Weighted clusters for the spin-1/2 XY model on the columnar dimer square lattice, J = (0.5, 1, 0.3), Δ = 0

Spins 1/2 sit on the infinite columnar dimer square lattice. Its 2D cell has two sites (A1, A2), and A2(−1,0) is A2 shifted by (−1,0) cells. Each cell's four bonds form three symmetry classes:
class 1, J₁ = 0.5: A1–A2 (making dimers)
class 2, J₂ = 1: A1–A2(−1,0) (making dimers)
class 3, J₃ = 0.3: A1–A1(0,1), A2–A2(0,1) (making chains)
H = Σ J (SˣᵢSˣⱼ + SʸᵢSʸⱼ + Δ SᶻᵢSᶻⱼ) counts each bond once, with Δ = 0 and ħ = 1. Bound the ground-state energy per site, e.

Bounds are rounded outwards (lower ones down, upper ones up). Unless stated otherwise, gaps and percentages come from the printed numbers.

Let t₁, t₂, t₃ be the means of ⟨SˣSˣ + SʸSʸ⟩ over each class and z₁, z₂, z₃ those of ⟨SᶻSᶻ⟩ over each class. Then e = 0.25 t₁ + 0.5 t₂ + 0.3 t₃. One bond splits by its total Sᶻ, with levels −0.25, 0.25, 0 in class 1; −0.5, 0.5, 0 in class 2; −0.15, 0.15, 0 in class 3. Term by term, e ≥ −(1/2) × 0.25 − (1/2) × 0.5 − 0.15 = −0.5250.

Any state bounds e from above. These repeat a unit along the given cell vectors, perhaps with commuting or disjoint gates on top, so that interval arithmetic can evaluate them on the infinite lattice.
optimized unit | repeated by | e ≤
four unentangled spins | (1,0) (0,2) | −0.2625 + 10⁻⁶
four spins with 8 commuting gates exp(−iθSᶻSᶻ), one a bond, in local axes | (1,0) (0,2) | −0.2969
one 16-site cluster | (2,0) (0,4) | −0.2978
one 16-site cluster joined by four 4-site gates | (2,0) (0,4) | −0.3011

For Anderson's cluster bound, spread one cell's total couplings, 0.5 for t₁, 1 for t₂, 0.6 for t₃, 0 for z₁, 0 for z₂ and 0 for z₃, over the matching terms in a cluster, to make an operator W. Averaged over its symmetry copies, ⟨W⟩ = 2e in the ground state, so e ≥ λ/2 for its lowest eigenvalue λ. The weights can be tuned, and other terms added with weights that cancel over equivalent places, since neither changes that average. These are five of 38 clusters tried with tuned weights, each the best trade-off of bound and simplicity in its size range, except IV, picked as a weaker contrast:
I, A1 with its four neighbours and two further sites: A1, A2(−1,0), A2, A1(−1,0), A1(1,0), A1(0,1), A1(0,−1)
II, A1 with its four neighbours and four further sites: A1, A2(−1,0), A2, A1(−1,0), A1(1,0), A1(0,1), A1(0,−1), A2(−1,1), A2(−1,−1)
III, A1 with its four neighbours and seven further sites: A1, A2(−1,0), A2, A1(−1,0), A1(1,0), A1(0,1), A1(0,−1), A2(−1,1), A2(−1,−1), A2(0,1), A2(0,−1), A2(−2,0)
IV, a square with its eight neighbours: A1, A1(0,1), A2(−1,1), A2(−1,0), A1(0,−1), A1(0,2), A2(−1,−1), A2(−1,2), A2, A1(−1,0), A2(0,1), A1(−1,1)
V, a class-1 bond with its six neighbours and six further sites: A1, A2, A1(1,0), A2(−1,0), A1(−1,0), A2(1,0), A1(0,1), A1(0,−1), A2(0,1), A2(0,−1), A1(1,1), A1(1,−1), A2(−1,1), A2(−1,−1)

The table has certified lower bounds on e, with the number of free weights in brackets. The gap is from a row's best bound to the best trial state's energy, relative to that energy's magnitude, 0.3011.
cluster | sites | bonds by class | equal weights | tuned weights | added pair terms | added four-site terms | gap | seconds
I | 7 | 2+2+2 | −0.3498 | −0.3283 (4) | −0.3273 (10) | −0.3273 (14) | 8.7% | 0.3
II | 9 | 2+4+4 | −0.3340 | −0.3179 (8) | −0.3170 (22) | not run | 5.3% | 0.5
III | 12 | 4+5+6 | −0.3289 | −0.3144 (14) | −0.3125 (48) | not run | 3.8% | 3
IV | 12 | 4+4+8 | −0.3418 | −0.3175 (6) | −0.3159 (12) | not run | 4.9% | 2
V | 14 | 5+6+8 | −0.3210 | −0.3128 (8) | −0.3112 (24) | not run | 3.4% | 7
On V, tuned weights close 41% of the gap from −0.3210 and added pair terms 8.0%.

Number the sites of V from 1 to 14. Each row's terms share its weight evenly.
for | terms | equal weight | mean in a ground state of that W | tuned weight
t₁ | 1–2 | 0.1 | −0.257 | 0.31
t₁ | 3–6, 4–5 | 0.2 | −0.324 | 0.08
t₁ | 7–9, 8–10 | 0.2 | −0.205 | 0.11
t₂ | 1–4, 2–3 | 1/3 | −0.324 | 0.98
t₂ | 7–13, 8–14, 9–11, 10–12 | 2/3 | −0.406 | 0.02
t₃ | 1–7, 1–8, 2–9, 2–10 | 0.3 | −0.221 | 0.5
t₃ | 3–11, 3–12, 4–13, 4–14 | 0.3 | −0.219 | 0.1
z₁ | 1–2 | 0 | −0.044 | −0.04
z₁ | 3–6, 4–5 | 0 | −0.087 | 0.08
z₁ | 7–9, 8–10 | 0 | −0.031 | −0.04
z₂ | 1–4, 2–3 | 0 | −0.086 | −0.3
z₂ | 7–13, 8–14, 9–11, 10–12 | 0 | −0.159 | 0.3
z₃ | 1–7, 1–8, 2–9, 2–10 | 0 | −0.027 | −0.12
z₃ | 3–11, 3–12, 4–13, 4–14 | 0 | −0.029 | 0.12
Equal weights let t₂ be −0.406 on 7–13 but −0.324 on the equivalent 1–4. Tuning gives these two terms the weights 0.0050 and 0.49, and both means become −0.372 in a mixture of the tuned W's lowest states. For total Sᶻ = 0, 1, 2, 3, 4, W's lowest levels are −0.6255, −0.6220, −0.6075, −0.5757, −0.5197, and no other sector goes below the least of them. With these rounded weights, interval Cholesky factorization proves W ≥ −0.6255, so e ≥ −0.3128.

That optimum still tells apart operators that the lattice makes equivalent. Added terms equalize the sets (a), (b) and (c) in turn, each the best of up to four tried, using five of the 16 further free weights.
set | added terms | mean just before its turn | weight
(a) | SˣSˣ + SʸSʸ on 1–11, 1–12, 2–13, 2–14 | −0.189 | 0.06
(a) | SˣSˣ + SʸSʸ on 3–7, 3–8, 4–9, 4–10 | −0.194 | 0.01
(a) | SˣSˣ + SʸSʸ on 5–7, 5–8, 6–9, 6–10 | −0.225 | −0.07
(b) | SˣSˣ + SʸSʸ on 1–9, 1–10, 2–7, 2–8 | 0.203 | −0.07
(b) | SˣSˣ + SʸSʸ on 5–13, 5–14, 6–11, 6–12 | 0.222 | 0.07
(c) | Sᶻ₁Sᶻ₃, Sᶻ₂Sᶻ₄ | −0.004 | 0.01
(c) | Sᶻ₂Sᶻ₆, Sᶻ₁Sᶻ₅ | −0.007 | −0.04
(c) | Sᶻ₇Sᶻ₁₁, Sᶻ₈Sᶻ₁₂, Sᶻ₉Sᶻ₁₃, Sᶻ₁₀Sᶻ₁₄ | 0.001 | 0.03
The 14 earlier weights are now 0.27, 0.23, 0, 1.04, −0.04, 0.38, 0.22, 0.02, −0.06, 0.04, −0.24, 0.24, −0.02, 0.02. With this rounding, W ≥ −0.6230, so e ≥ −0.3115, a gain of 0.0013. With unrounded weights, the three steps bring 69%, 24% and 7% of the gain. The table's −0.3112 comes from a separate certificate, with all 24 free weights tuned to seven decimals.

The best lower bound is the table's entry for V with added pair terms, whose certificate isn't printed. So −0.3112 ≤ e ≤ −0.3011, which is 0.0386 to 0.0487 below the unentangled state's −0.2625. Quantum Monte Carlo on 960 sites at temperature 1/40 gives an uncertified −0.3034 ± 0.0001, 77% of the way from the lower bound to the upper.
uncertified mean | optimum of cluster V | best trial state | difference × coefficient in e
t₁ | −0.2358 | −0.2278 | 0.0020
t₂ | −0.3693 | −0.3598 | 0.0048
t₃ | −0.2253 | −0.2145 | 0.0032
z₁ | −0.0344 | −0.0314 | 0.0000
z₂ | −0.1234 | −0.1152 | 0.0000
z₃ | −0.0227 | −0.0190 | 0.0000
The last column adds up to 0.0100, which differs from cluster V's gap of 0.0101 owing to rounding.

Retuning cluster III, without added terms, at other values of Δ gives these bounds, beside some of its uncertified means:
Δ | e ≥ | z₁ | z₂ | z₃
−0.6 | −0.2767 | −0.03 | −0.06 | −0.02
−0.4 | −0.2871 | −0.03 | −0.08 | −0.02
−0.2 | −0.2997 | −0.04 | −0.10 | −0.02
0.2 | −0.3313 | −0.04 | −0.14 | −0.03
0.4 | −0.3503 | −0.04 | −0.16 | −0.03
0.8 | −0.3954 | −0.06 | −0.19 | −0.05
Used as a trial state at another Δ, the original ground state has energy e + (0.25 z₁ + 0.5 z₂ + 0.3 z₃)(Δ), which can't be below that row's bound. Since e ≤ −0.3011, Δ = 0.8 gives 0.25 z₁ + 0.5 z₂ + 0.3 z₃ ≥ (−0.3954 + 0.3011)/0.8 ≥ −0.118 and Δ = −0.6 gives 0.25 z₁ + 0.5 z₂ + 0.3 z₃ ≤ (−0.2767 + 0.3011)/(−0.6) ≤ −0.040.